Which cubic operators a lower bound can do without

Example 1: the radical cation of peroxynitrous acid, in the valence orbitals of 6-31G

HNO₃⁺, the radical cation of peroxynitrous acid (SMILES OON=O, with its heavy atoms numbered from the left). Its nuclei are fixed at these points, in Å:
O1 0.288 −1.585 0
O2 −0.462 −0.412 0
N 0.215 0.62 0
O4 0.028 1.747 0
H −0.341 −2.342 0
We keep 23 electrons in 17 localized ROHF/6-31G valence orbitals of the doublet, freeze 8 core electrons and leave out everything beyond the span of the intrinsic atomic orbitals (built on a minimal ANO-RCC basis). Filled in Hartree–Fock: 1 = sp(O1), 2 = pz(O1), 3 = σ(O1–O2), 4 = σ(O1–H), 5 = sp(O2), 6 = pz(O2), 7 = σ(O2–N), 8 = σ(N–O4), 9 = π(N–O4), 10 = πz(N–O4), 11 = sp(O4). Half filled: 12 = π*(N–O4). Empty: 13 = σ*(O1–O2), 14 = σ*(O1–H), 15 = σ*(O2–N), 16 = πz*(O2–N–O4), 17 = σ*(N–O4).

H is the Hamiltonian in these orbitals, defined by its integrals rounded to doubles, and E₀ is its lowest doublet energy, in this finite basis and not the continuum. Energies are in millihartree, measured from the Hartree–Fock energy, rounded to −278.82839 hartree. Hartree–Fock means the solution that our iterations reach, which need not be the lowest. Bounds are proved, rounding errors included, and other numbers are only computed. The bounds are rounded outwards, and the windows between them come from the printed numbers. A solve can stop short of its optimum, usually by under 0.1 millihartree, so two solves of the same program can differ slightly.

A lower bound L comes from a semidefinite program that writes H − L as a sum of squares, plus terms that vanish at this electron number and spin. The P, Q and G conditions supply the squares O†O in which O is a sum of terms a_p a_q (P), of terms a†_p a†_q (Q), or of terms a†_p a_q and a constant (G). The T2′ condition supplies (C + u)†(C + u) + (C + v)(C + v)†, whose three-body parts cancel. Here C is a sum of cubic terms a†_p a_q a_r, and u and v are sums of single annihilators. We take the state with S_z = S, and use the terms of T2′ that change S_z by ½. The dual program minimizes the energy over one- and two-electron density matrices that give the vanishing terms a zero mean and no allowed square a negative one. No real state need have these relaxed density matrices. A square's mean is a quadratic form in its coefficients, so each condition says that this form's matrix has no negative eigenvalue. To write it, we normal-order the terms with respect to Hartree–Fock, and count distinct products of spin-orbital operators as orthonormal.

An upper bound comes from a trial state, for which we try two or more choices of orbitals and starting point, suggested by a rough solve with T2′, and keep the most promising. Apart from the bound, we compute the state's second-order perturbation correction, from a random sample of its terms if there are too many to sum.

A selected-CI trial state of about 1 million determinants in localized orbitals gives E₀ ≤ −265.3, and second-order perturbation theory would lower its energy by 0.10. P, Q and G give E₀ ≥ −326.8, so the window between the bounds is 61.5 wide.

The whole T2′ matrix has rows for 17³ = 4913 index triples pqr. It gives E₀ ≥ −269.3, a window of 4.0. We now shrink it. Each round tries removing each of several sets of triples, solves again, and keeps the removal that loses least per triple. We stop after 11 rounds, or sooner if we have lost 40% of the whole matrix's gain or have fewer than four candidates.

We sort the orbitals into classes: π = 9, 10 (filled π); Π = 16 (empty π); f = 1–8, 11 (other filled); h = 12 (half filled); e = 13–15, 17 (other empty). A pattern such as e†πe stands for the terms a†_p a_q a_r with p in e, one of q and r in π and the other in e, and ∗ is any orbital.

Two measures of a set come from the present certificate, before any new solve. Its weight is its share of the squared coefficients of all the cubic terms. Its deletion cost is the mean that the squares would have at the relaxed density matrices, where they now vanish, if we just deleted those terms.

We consider the patterns with at most one ∗. A round's candidates are those that hold between 5% and 60% of the remaining triples, counting as one any that would remove the same triples. We measure them all, or a random 50 if there are more. If there are more than eight, we try the five with the lowest ratio of deletion cost to (triples removed)^1.5, and three others at random.

Round 1, with 4913 triples. We try 8 of the 21 candidates.
set | triples | weight | deletion cost
f†πf | 324 | 2.9% | 1.6
f†π∗ | 576 | 4.7% | 3.2
f†ff | 729 | 19% | 11.8
f†f∗ | 2025 | 56% | 37.5
∗†Πf | 306 | 7.7% | 10.2
∗†ff | 1377 | 20% | 56.0
∗†fh | 306 | 5.8% | 10.0
∗†fe | 1224 | 34% | 28.7
Losses (here and below, from the unrounded bounds), smallest first: f†πf 0.46, f†π∗ 1.5, f†ff 1.7, ∗†Πf 2.1, ∗†fh 2.6, ∗†ff 7.2, ∗†fe 7.9, f†f∗ 13.5.
We remove f†πf, which leaves E₀ ≥ −269.7, a window of 4.4.

Round 2, with 4589 triples. We try 8 of the 21 candidates.
set | triples | weight | deletion cost
f†π∗ | 252 | 1.8% | 2.1
f†ff | 729 | 18% | 11.3
f†f∗ | 1701 | 55% | 37.3
f†h∗ | 297 | 5.2% | 10.8
e†π∗ | 256 | 0.3% | 4.7
∗†ff | 1377 | 19% | 53.1
∗†fe | 1224 | 35% | 29.3
∗†ee | 272 | 7.7% | 55.5
Losses, smallest first: f†π∗ 1.0, f†ff 1.6, e†π∗ 1.9, f†h∗ 3.5, ∗†ee 5.2, ∗†ff 7.4, ∗†fe 8.7, f†f∗ 13.1.
We remove f†ff, which leaves E₀ ≥ −271.4, a window of 6.1.

Round 3, with 3860 triples. We try 8 of the 22 candidates.
set | triples | weight | deletion cost
π†f∗ | 450 | 4.6% | 8.6
f†π∗ | 252 | 2.2% | 2.4
f†h∗ | 297 | 5.8% | 11.3
e†π∗ | 256 | 0.3% | 4.4
e†ff | 324 | 0.4% | 19.7
e†fe | 288 | 1.8% | 1.7
e†f∗ | 900 | 2.4% | 26.8
∗†fe | 1224 | 38% | 25.2
Losses, smallest first: e†fe 0.94, f†π∗ 1.4, e†π∗ 1.8, π†f∗ 2.4, e†ff 4.0, f†h∗ 4.3, e†f∗ 7.3, ∗†fe 11.9.
We remove e†fe, which leaves E₀ ≥ −272.3, a window of 7.0.

Round 4, with 3572 triples. We try 8 of the 21 candidates.
set | triples | weight | deletion cost
π†f∗ | 450 | 4.4% | 7.3
f†π∗ | 252 | 2.2% | 1.8
f†f∗ | 972 | 54% | 37.8
f†h∗ | 297 | 5.8% | 10.7
f†e∗ | 1080 | 38% | 85.7
e†π∗ | 256 | 0.3% | 3.5
∗†πf | 288 | 1.7% | 11.9
∗†fe | 936 | 38% | 24.8
Losses, smallest first: f†π∗ 1.5, e†π∗ 1.8, π†f∗ 2.4, ∗†πf 2.5, f†h∗ 4.7, ∗†fe 10.9, f†f∗ 13.7, f†e∗ 22.1.
We remove π†f∗, which leaves E₀ ≥ −274.7, a window of 9.4.

Round 5, with 3122 triples. We try 8 of the 21 candidates.
set | triples | weight | deletion cost
f†π∗ | 252 | 3.8% | 3.8
f†f∗ | 972 | 57% | 38.8
f†h∗ | 297 | 6.8% | 11.6
h†f∗ | 225 | 1.4% | 4.9
e†π∗ | 256 | 0.4% | 3.9
e†f∗ | 612 | 0.6% | 20.1
∗†πf | 216 | 0.3% | 8.6
∗†fe | 792 | 38% | 23.5
Losses, smallest first: e†π∗ 2.4, f†π∗ 2.9, h†f∗ 3.0, ∗†πf 3.1, f†h∗ 5.5, e†f∗ 7.3, ∗†fe 10.6, f†f∗ 14.5.
We remove e†π∗, which leaves E₀ ≥ −277.1, a window of 11.8.

Round 6, with 2866 triples. We try 8 of the 20 candidates.
set | triples | weight | deletion cost
f†πe | 144 | 1.6% | 1.9
f†π∗ | 252 | 4.3% | 3.9
f†Πf | 162 | 14% | 11.0
f†fe | 648 | 39% | 24.0
f†f∗ | 972 | 58% | 39.3
h†f∗ | 225 | 1.9% | 3.6
∗†πe | 208 | 4.5% | 7.7
∗†fe | 792 | 41% | 25.5
Losses, smallest first: f†πe 1.7, h†f∗ 2.9, ∗†πe 2.9, f†Πf 3.0, f†π∗ 3.7, f†fe 10.4, ∗†fe 11.1, f†f∗ 14.7.
We remove f†πe, which leaves E₀ ≥ −278.8, a window of 13.5.

Round 7, with 2722 triples. We try 8 of the 17 candidates.
set | triples | weight | deletion cost
f†fh | 162 | 4.7% | 2.9
f†fe | 648 | 40% | 23.6
f†f∗ | 972 | 58% | 37.6
h†f∗ | 225 | 2.1% | 3.8
e†ff | 324 | 0.3% | 12.0
e†f∗ | 468 | 0.5% | 13.9
∗†fe | 792 | 42% | 25.1
∗†ee | 272 | 12% | 56.3
Losses, smallest first: f†fh 1.3, h†f∗ 3.0, e†ff 4.6, e†f∗ 5.6, f†fe 10.7, ∗†fe 11.5, f†f∗ 14.8, ∗†ee 14.9.
We remove f†fh, which leaves E₀ ≥ −280.1, a window of 14.8.

Round 8, with 2560 triples. We try 8 of the 17 candidates.
set | triples | weight | deletion cost
f†fe | 648 | 43% | 23.5
f†f∗ | 810 | 56% | 33.9
f†ee | 144 | 1.1% | 39.1
f†e∗ | 936 | 45% | 82.1
h†f∗ | 225 | 3.0% | 4.3
e†ff | 324 | 0.3% | 12.4
e†f∗ | 468 | 0.5% | 13.9
∗†fe | 792 | 46% | 25.3
Losses, smallest first: h†f∗ 3.7, e†ff 4.8, e†f∗ 5.8, f†fe 10.6, ∗†fe 11.6, f†ee 11.9, f†f∗ 13.5, f†e∗ 25.1.
We remove e†f∗, which leaves E₀ ≥ −285.8, a window of 20.5.

Round 9, with 2092 triples. We try 8 of the 19 candidates.
set | triples | weight | deletion cost
f†fe | 648 | 42% | 25.2
f†f∗ | 810 | 55% | 34.8
h†f∗ | 225 | 4.0% | 3.7
h†e∗ | 120 | 5.1% | 6.5
∗†Πe | 136 | 6.7% | 29.6
∗†ff | 162 | 0.2% | 3.0
∗†fe | 792 | 48% | 27.7
∗†he | 136 | 2.7% | 10.4
Losses, smallest first: ∗†ff 2.0, h†f∗ 3.5, h†e∗ 4.6, ∗†he 6.6, ∗†Πe 10.6, f†fe 12.1, ∗†fe 13.7, f†f∗ 15.2.
We remove ∗†ff, which leaves E₀ ≥ −287.9, a window of 22.6.

Round 10, with 1930 triples. We try 8 of the 18 candidates.
set | triples | weight | deletion cost
f†π∗ | 108 | 3.1% | 1.9
f†Π∗ | 297 | 14% | 27.4
f†fe | 648 | 43% | 25.4
f†f∗ | 810 | 55% | 33.7
f†h∗ | 135 | 2.1% | 7.6
h†f∗ | 144 | 4.1% | 2.7
∗†fe | 792 | 51% | 28.3
∗†ee | 272 | 12% | 54.4
Losses, smallest first: f†π∗ 1.9, h†f∗ 2.7, f†h∗ 7.1, f†fe 12.1, f†Π∗ 13.2, ∗†fe 14.0, f†f∗ 14.9, ∗†ee 18.7.
We remove f†π∗, which leaves E₀ ≥ −289.7, a window of 24.4.

Round 11, with 1822 triples. We try 8 of the 18 candidates.
set | triples | weight | deletion cost
π†e∗ | 96 | 3.0% | 16.1
Π†f∗ | 144 | 5.2% | 3.1
f†Π∗ | 261 | 11% | 25.0
f†fe | 648 | 48% | 24.7
f†f∗ | 810 | 58% | 31.9
h†f∗ | 144 | 4.4% | 2.8
h†e∗ | 120 | 5.8% | 6.1
∗†fe | 792 | 57% | 27.6
Losses, smallest first: Π†f∗ 2.6, h†f∗ 2.8, h†e∗ 4.9, π†e∗ 6.1, f†fe 11.8, f†Π∗ 13.4, ∗†fe 13.7, f†f∗ 14.6.
We remove ∗†fe, which leaves E₀ ≥ −303.5, a window of 38.2.

Of the 57.5 that the whole matrix gains over P, Q and G, 93% of the triples keep 99%, 64% of the triples keep 91% and 21% of the triples keep 41%.

Example 2: Fe(CO)₂ with its C4–O5 bond stretched to 1.85 Å (triplet), in the valence orbitals of 6-31G

The definitions and methods carry over from above, with every symbol now referring to this example.

Fe(CO)₂, bent to 120°, with its C4–O5 bond stretched from 1.15 to 1.85 Å. Its nuclei are fixed at these points, in Å:
Fe 0.697 0.104 0
C2 −0.256 1.678 0
O3 −0.852 2.662 0
C4 −0.189 −1.508 0
O5 −1.08 −3.129 0
We keep 28 electrons in 22 localized ROHF/6-31G valence orbitals of the triplet, freeze 26 core electrons and leave out everything beyond the span of the intrinsic atomic orbitals (built on a minimal ANO-RCC basis, with no 4p shell on Fe). Filled in Hartree–Fock: 1 = dx²−y²(Fe), 2 = dxz(Fe), 3 = dyz(Fe), 4 = σ(Fe–C4), 5 = sp(C2), 6 = σ(C2–O3), 7 = πz(C2–O3), 8 = π(C2–O3), 9 = sp(O3), 10 = σ(C4–O5), 11 = s(O5), 12 = p(O5), 13 = pz(O5). Half filled: 14 = dz²(Fe), 15 = p(C4). Empty: 16 = d(Fe), 17 = σ*(Fe–C4), 18 = σ*(C2–O3), 19 = πz*(C2–O3), 20 = π*(C2–O3), 21 = pz(C4), 22 = σ*(C4–O5).

H is the Hamiltonian in these orbitals, defined by its integrals rounded to doubles, and E₀ is its lowest triplet energy, in this finite basis and not the continuum. Energies are in millihartree, measured from the Hartree–Fock energy, rounded to −1487.16346 hartree.

A selected-CI trial state of about 500,000 determinants in localized orbitals gives E₀ ≤ −386.1, and second-order perturbation theory would lower its energy by 11.2. P, Q and G give E₀ ≥ −586.1, so the window between the bounds is 200.0 wide.

The whole T2′ matrix has rows for 22³ = 10648 index triples pqr. It gives E₀ ≥ −457.2, a window of 71.1. We now shrink it.

We sort the orbitals into classes: c = 2, 3, 10, 13, 14, 16, 21, 22 (most correlated, with an occupation in the trial state more than 0.2 from Hartree–Fock's); f = 1, 4–9, 11, 12 (other filled); h = 15 (other half filled); e = 17–20 (other empty). A pattern such as e†ce stands for the terms a†_p a_q a_r with p in e, one of q and r in c and the other in e, and ∗ is any orbital.

We consider the patterns with at most one ∗.

Round 1, with 10648 triples. We try 8 of the 23 candidates.
set | triples | weight | deletion cost
c†ff | 648 | 0.2% | 3.3
c†fe | 576 | 1.1% | 3.3
c†e∗ | 1280 | 3.3% | 20.2
f†cc | 576 | 1.0% | 7.0
f†cf | 1296 | 15% | 59.2
f†ce | 576 | 0.2% | 4.9
∗†cf | 3168 | 28% | 125
∗†ff | 1782 | 16% | 107
Losses (here and below, from the unrounded bounds), smallest first: c†fe 1.5, c†ff 1.6, f†cc 3.9, f†ce 4.2, c†e∗ 9.7, f†cf 9.7, ∗†ff 11.2, ∗†cf 31.8.
We remove c†ff, which leaves E₀ ≥ −458.8, a window of 72.7.

Round 2, with 10000 triples. We try 8 of the 24 candidates.
set | triples | weight | deletion cost
c†fe | 576 | 0.9% | 2.3
c†e∗ | 1280 | 3.5% | 20.4
f†ce | 576 | 0.3% | 6.0
f†c∗ | 2592 | 17% | 75.8
f†fe | 648 | 20% | 55.1
e†cf | 576 | 0.2% | 8.0
e†f∗ | 1260 | 4.3% | 60.8
∗†ce | 1408 | 7.2% | 45.8
Losses, smallest first: c†fe 1.4, e†cf 5.4, f†ce 5.9, f†fe 8.5, c†e∗ 9.7, e†f∗ 12.6, ∗†ce 15.6, f†c∗ 23.9.
We remove c†fe, which leaves E₀ ≥ −460.2, a window of 74.1.

Round 3, with 9424 triples. We try 8 of the 23 candidates.
set | triples | weight | deletion cost
f†cc | 576 | 1.1% | 8.3
f†cf | 1296 | 17% | 62.1
f†ce | 576 | 0.3% | 6.0
f†c∗ | 2592 | 18% | 78.3
f†fe | 648 | 23% | 61.5
e†cf | 576 | 0.2% | 6.6
∗†cf | 3168 | 25% | 107
∗†ce | 1408 | 7.6% | 47.5
Losses, smallest first: e†cf 5.4, f†ce 6.0, f†cc 6.3, f†fe 8.6, f†cf 11.5, ∗†ce 16.7, f†c∗ 25.7, ∗†cf 33.7.
We remove f†cf, which leaves E₀ ≥ −471.6, a window of 85.5.

Round 4, with 8128 triples. We try 8 of the 22 candidates.
set | triples | weight | deletion cost
f†ce | 576 | 0.3% | 4.6
f†c∗ | 1296 | 2.4% | 15.7
f†fe | 648 | 35% | 69.9
e†cf | 576 | 0.2% | 5.0
e†c∗ | 1152 | 1.8% | 16.6
e†f∗ | 1260 | 4.2% | 43.0
∗†ce | 1408 | 6.5% | 25.9
∗†ff | 1134 | 12% | 50.7
Losses, smallest first: e†cf 5.1, f†ce 5.2, ∗†ff 10.0, f†fe 10.1, e†c∗ 12.0, e†f∗ 12.9, f†c∗ 14.2, ∗†ce 16.5.
We remove ∗†ff, which leaves E₀ ≥ −481.7, a window of 95.6.

Round 5, with 6994 triples. We try 8 of the 24 candidates.
set | triples | weight | deletion cost
c†cf | 1152 | 3.8% | 16.4
c†f∗ | 1296 | 4.0% | 18.0
f†cc | 576 | 1.9% | 7.4
f†ce | 576 | 0.4% | 4.2
f†c∗ | 1296 | 2.7% | 15.6
e†cf | 576 | 0.2% | 3.4
∗†cf | 1872 | 4.2% | 22.5
∗†ce | 1408 | 9.5% | 26.6
Losses, smallest first: e†cf 4.7, f†ce 5.4, f†cc 7.8, c†cf 14.4, c†f∗ 15.8, f†c∗ 16.2, ∗†ce 17.1, ∗†cf 21.9.
We remove e†cf, which leaves E₀ ≥ −486.3, a window of 100.2.

Round 6, with 6418 triples. We try 8 of the 24 candidates.
set | triples | weight | deletion cost
c†cf | 1152 | 4.5% | 18.1
c†f∗ | 1296 | 4.7% | 19.8
c†h∗ | 344 | 4.7% | 20.5
f†ce | 576 | 0.4% | 4.3
f†c∗ | 1296 | 2.8% | 15.9
f†h∗ | 387 | 5.4% | 15.8
f†e∗ | 1440 | 47% | 125
∗†cf | 1296 | 4.7% | 20.6
Losses, smallest first: f†ce 5.6, c†h∗ 7.2, f†h∗ 8.9, c†cf 15.1, c†f∗ 16.3, f†c∗ 16.8, ∗†cf 17.3, f†e∗ 33.8.
We remove f†ce, which leaves E₀ ≥ −491.9, a window of 105.8.

Round 7, with 5842 triples. We try 8 of the 23 candidates.
set | triples | weight | deletion cost
c†cc | 512 | 8.3% | 54.0
c†cf | 1152 | 5.0% | 19.0
c†f∗ | 1296 | 5.3% | 20.7
c†e∗ | 704 | 6.9% | 21.9
f†cc | 576 | 2.0% | 7.4
f†c∗ | 720 | 2.4% | 11.5
∗†cf | 1296 | 5.3% | 21.4
∗†fe | 1008 | 49% | 75.6
Losses, smallest first: f†cc 7.9, c†e∗ 10.3, f†c∗ 11.2, c†cf 15.7, c†f∗ 17.0, ∗†cf 17.8, ∗†fe 24.2, c†cc 30.4.
We remove c†f∗, which leaves E₀ ≥ −508.9, a window of 122.8.

Of the 128.9 that the whole matrix gains over P, Q and G, 89% of the triples keep 98%, 76% of the triples keep 89% and 43% of the triples keep 60%.

Example 3: Br···F···CH₃ with F 2.00 Å from Br and 2.02 Å from C (doublet), in the valence orbitals of 6-31G

The definitions and methods carry over from above, with every symbol now referring to this example.

The reacting complex Br···F···CH₃, with F 2.00 Å from Br and 2.02 Å from C, in a straight line. Its nuclei are fixed at these points, in Å:
F 0 0.957 0
Br 0 −1.043 0
C 0 2.977 0
H4 0.51 3.338 −0.884
H5 0.51 3.338 0.884
H6 −1.02 3.338 0
We keep 21 electrons in 15 localized ROHF/6-31G valence orbitals of the doublet, freeze 32 core electrons and leave out everything beyond the span of the intrinsic atomic orbitals (built on a minimal ANO-RCC basis). Filled in Hartree–Fock: 1 = s(F), 2 = px(F), 3 = pz(F), 4 = σ(F–C), 5 = s(Br), 6 = px(Br), 7 = pz(Br), 8 = σ(C–H4), 9 = σ(C–H5), 10 = σ(C–H6). Half filled: 11 = py(Br) + sp(C). Empty: 12 = σ*(F–C), 13 = σ*(C–H4), 14 = σ*(C–H5), 15 = σ*(C–H6).

H is the Hamiltonian in these orbitals, defined by its integrals rounded to doubles, and E₀ is its lowest doublet energy, in this finite basis and not the continuum. Energies are in millihartree, measured from the Hartree–Fock energy, rounded to −2710.90082 hartree.

A selected-CI trial state of about 67,000 determinants in natural orbitals gives E₀ ≤ −115.2, and second-order perturbation theory would lower its energy by less than 0.01. P, Q and G give E₀ ≥ −138.4, so the window between the bounds is 23.2 wide.

The whole T2′ matrix has rows for 15³ = 3375 index triples pqr. It gives E₀ ≥ −115.7, a window of 0.5. We now shrink it.

We sort the orbitals into classes: c = 4, 12 (most correlated, with an occupation in the trial state more than 0.1 from Hartree–Fock's); f = 1–3, 5–10 (other filled); h = 11 (half filled); e = 13–15 (other empty). A pattern such as e†ce stands for the terms a†_p a_q a_r with p in e, one of q and r in c and the other in e, and ∗ is any orbital.

We consider the patterns with at most one ∗.

Round 1, with 3375 triples. We try 8 of the 17 candidates.
set | triples | weight | deletion cost
f†ff | 729 | 12% | 2.0
f†fe | 486 | 7.1% | 4.4
f†f∗ | 1701 | 64% | 13.1
h†f∗ | 189 | 1.2% | 2.2
e†f∗ | 567 | 5.8% | 35.0
∗†cf | 540 | 35% | 10.4
∗†ff | 1215 | 13% | 32.7
∗†fe | 810 | 13% | 7.1
Losses (here and below, from the unrounded bounds), smallest first: f†ff 0.19, f†fe 0.22, h†f∗ 0.34, ∗†ff 1.5, ∗†cf 1.6, ∗†fe 1.8, f†f∗ 2.2, e†f∗ 2.3.
We remove f†ff, which leaves E₀ ≥ −115.9, a window of 0.7.

Round 2, with 2646 triples. We try 8 of the 22 candidates.
set | triples | weight | deletion cost
c†ff | 162 | 0.1% | 1.1
f†fe | 486 | 11% | 5.5
f†f∗ | 972 | 60% | 12.6
h†f∗ | 189 | 0.7% | 1.5
e†ff | 243 | 0.8% | 23.8
e†fe | 162 | 3.1% | 0.79
e†f∗ | 567 | 4.1% | 27.2
∗†fe | 810 | 15% | 6.5
Losses, smallest first: e†fe 0.30, h†f∗ 0.33, c†ff 0.36, f†fe 1.1, e†ff 1.1, f†f∗ 2.0, ∗†fe 2.2, e†f∗ 2.4.
We remove h†f∗, which leaves E₀ ≥ −116.2, a window of 1.0.

Round 3, with 2457 triples. We try 8 of the 21 candidates.
set | triples | weight | deletion cost
c†ff | 162 | 0.1% | 0.86
f†fe | 486 | 10% | 5.1
f†f∗ | 972 | 58% | 12.2
e†ff | 243 | 0.5% | 18.6
e†fe | 162 | 3.8% | 0.84
∗†cf | 504 | 33% | 8.5
∗†ce | 180 | 8.5% | 9.0
∗†fe | 756 | 15% | 6.2
Losses, smallest first: e†fe 0.32, c†ff 0.39, e†ff 1.1, f†fe 1.2, ∗†ce 1.4, ∗†cf 1.9, ∗†fe 2.3, f†f∗ 2.5.
We remove e†fe, which leaves E₀ ≥ −116.6, a window of 1.4.

Round 4, with 2295 triples. We try 8 of the 19 candidates.
set | triples | weight | deletion cost
c†ff | 162 | 0.1% | 0.72
c†f∗ | 378 | 2.1% | 4.2
f†fe | 486 | 12% | 6.2
f†f∗ | 972 | 59% | 13.9
f†h∗ | 261 | 18% | 4.7
f†e∗ | 729 | 12% | 24.0
e†ff | 243 | 0.4% | 15.1
∗†fe | 594 | 12% | 6.3
Losses, smallest first: c†ff 0.43, f†h∗ 1.2, c†f∗ 1.5, e†ff 1.7, f†fe 1.9, ∗†fe 2.0, f†f∗ 3.4, f†e∗ 4.3.
We remove c†ff, which leaves E₀ ≥ −117.0, a window of 1.8.

Round 5, with 2133 triples. We try 8 of the 21 candidates.
set | triples | weight | deletion cost
c†fe | 108 | 1.5% | 0.25
c†e∗ | 162 | 2.3% | 2.6
f†fe | 486 | 12% | 6.9
f†f∗ | 972 | 55% | 13.9
e†cf | 108 | 0.1% | 1.3
∗†cf | 504 | 31% | 8.0
∗†ce | 180 | 9.4% | 9.4
∗†fe | 594 | 14% | 7.1
Losses, smallest first: c†fe 0.11, e†cf 0.65, c†e∗ 1.2, f†fe 2.0, ∗†cf 2.2, ∗†fe 2.2, ∗†ce 2.3, f†f∗ 3.9.
We remove c†fe, which leaves E₀ ≥ −117.1, a window of 1.9.

Round 6, with 2025 triples. We try 8 of the 18 candidates.
set | triples | weight | deletion cost
c†f∗ | 108 | 1.6% | 3.0
f†cf | 324 | 30% | 5.1
f†c∗ | 504 | 39% | 10.0
f†fh | 162 | 13% | 1.6
f†fe | 486 | 13% | 7.0
f†f∗ | 972 | 56% | 13.8
∗†cf | 504 | 31% | 7.7
∗†fh | 252 | 14% | 3.1
Losses, smallest first: f†fh 0.25, f†cf 0.79, ∗†fh 0.87, c†f∗ 0.95, f†fe 2.1, ∗†cf 2.4, f†c∗ 3.4, f†f∗ 4.1.
We remove f†fh, which leaves E₀ ≥ −117.3, a window of 2.1.

Round 7, with 1863 triples. We try 8 of the 16 candidates.
set | triples | weight | deletion cost
c†c∗ | 112 | 9.2% | 20.6
f†cf | 324 | 36% | 6.5
f†c∗ | 504 | 46% | 11.6
f†fe | 486 | 15% | 7.5
f†f∗ | 810 | 50% | 14.1
e†cf | 108 | 0.1% | 1.2
e†c∗ | 168 | 10% | 6.5
∗†cf | 504 | 37% | 9.2
Losses, smallest first: e†cf 0.72, f†cf 1.3, e†c∗ 1.4, f†fe 2.2, c†c∗ 2.6, ∗†cf 3.1, f†f∗ 3.9, f†c∗ 4.3.
We remove f†cf, which leaves E₀ ≥ −118.6, a window of 3.4.

Round 8, with 1539 triples. We try 8 of the 19 candidates.
set | triples | weight | deletion cost
c†c∗ | 112 | 12% | 16.1
f†fe | 486 | 29% | 8.1
e†cf | 108 | 0.2% | 0.83
e†c∗ | 168 | 12% | 1.6
e†h∗ | 87 | 5.4% | 0.75
∗†cf | 180 | 1.6% | 2.4
∗†fh | 90 | 0.6% | 1.3
∗†he | 90 | 6.1% | 1.9
Losses, smallest first: e†cf 0.80, e†h∗ 0.83, ∗†fh 0.84, ∗†he 1.5, e†c∗ 1.7, ∗†cf 1.8, f†fe 2.6, c†c∗ 3.3.
We remove f†fe, which leaves E₀ ≥ −121.2, a window of 6.0.

Round 9, with 1053 triples. We try 8 of the 25 candidates.
set | triples | weight | deletion cost
c†e∗ | 54 | 5.3% | 2.1
f†he | 54 | 0.3% | 0.81
e†cf | 108 | 0.4% | 0.79
e†c∗ | 168 | 12% | 1.3
e†fh | 54 | 0.1% | 0.40
e†f∗ | 405 | 3.3% | 22.8
e†h∗ | 87 | 4.4% | 0.61
∗†cf | 180 | 3.8% | 2.7
Losses, smallest first: e†fh 0.50, e†h∗ 0.73, e†cf 0.83, f†he 1.0, e†c∗ 1.5, c†e∗ 1.7, ∗†cf 2.4, e†f∗ 4.7.
We remove e†cf, which leaves E₀ ≥ −122.1, a window of 6.9.

Round 10, with 945 triples. We try 8 of the 23 candidates.
set | triples | weight | deletion cost
f†he | 54 | 0.3% | 0.76
e†c∗ | 60 | 8.5% | 0.45
e†ff | 243 | 3.0% | 20.5
e†fh | 54 | 0.1% | 0.39
e†h∗ | 87 | 5.3% | 0.61
e†e∗ | 81 | 20% | 1.2
∗†ce | 180 | 14% | 4.8
∗†fh | 90 | 1.4% | 1.5
Losses, smallest first: e†fh 0.52, e†c∗ 0.70, e†h∗ 0.81, f†he 1.1, ∗†fh 1.2, e†e∗ 2.0, e†ff 3.7, ∗†ce 4.8.
We remove e†h∗, which leaves E₀ ≥ −122.9, a window of 7.7.

Round 11, with 858 triples. We try 8 of the 19 candidates.
set | triples | weight | deletion cost
c†e∗ | 54 | 5.9% | 2.3
f†ce | 108 | 1.0% | 2.4
f†c∗ | 180 | 33% | 5.7
f†he | 54 | 0.4% | 0.78
f†e∗ | 243 | 3.5% | 16.3
e†c∗ | 48 | 10% | 0.48
e†e∗ | 63 | 19% | 1.4
∗†ce | 180 | 16% | 4.9
Losses, smallest first: e†c∗ 0.72, f†he 1.3, c†e∗ 2.0, e†e∗ 2.1, f†ce 2.9, f†c∗ 4.9, ∗†ce 5.1, f†e∗ 6.7.
We remove e†c∗, which leaves E₀ ≥ −123.6, a window of 8.4.

Of the 22.7 that the whole matrix gains over P, Q and G, 73% of the triples keep 98%, 55% of the triples keep 93% and 24% of the triples keep 65%.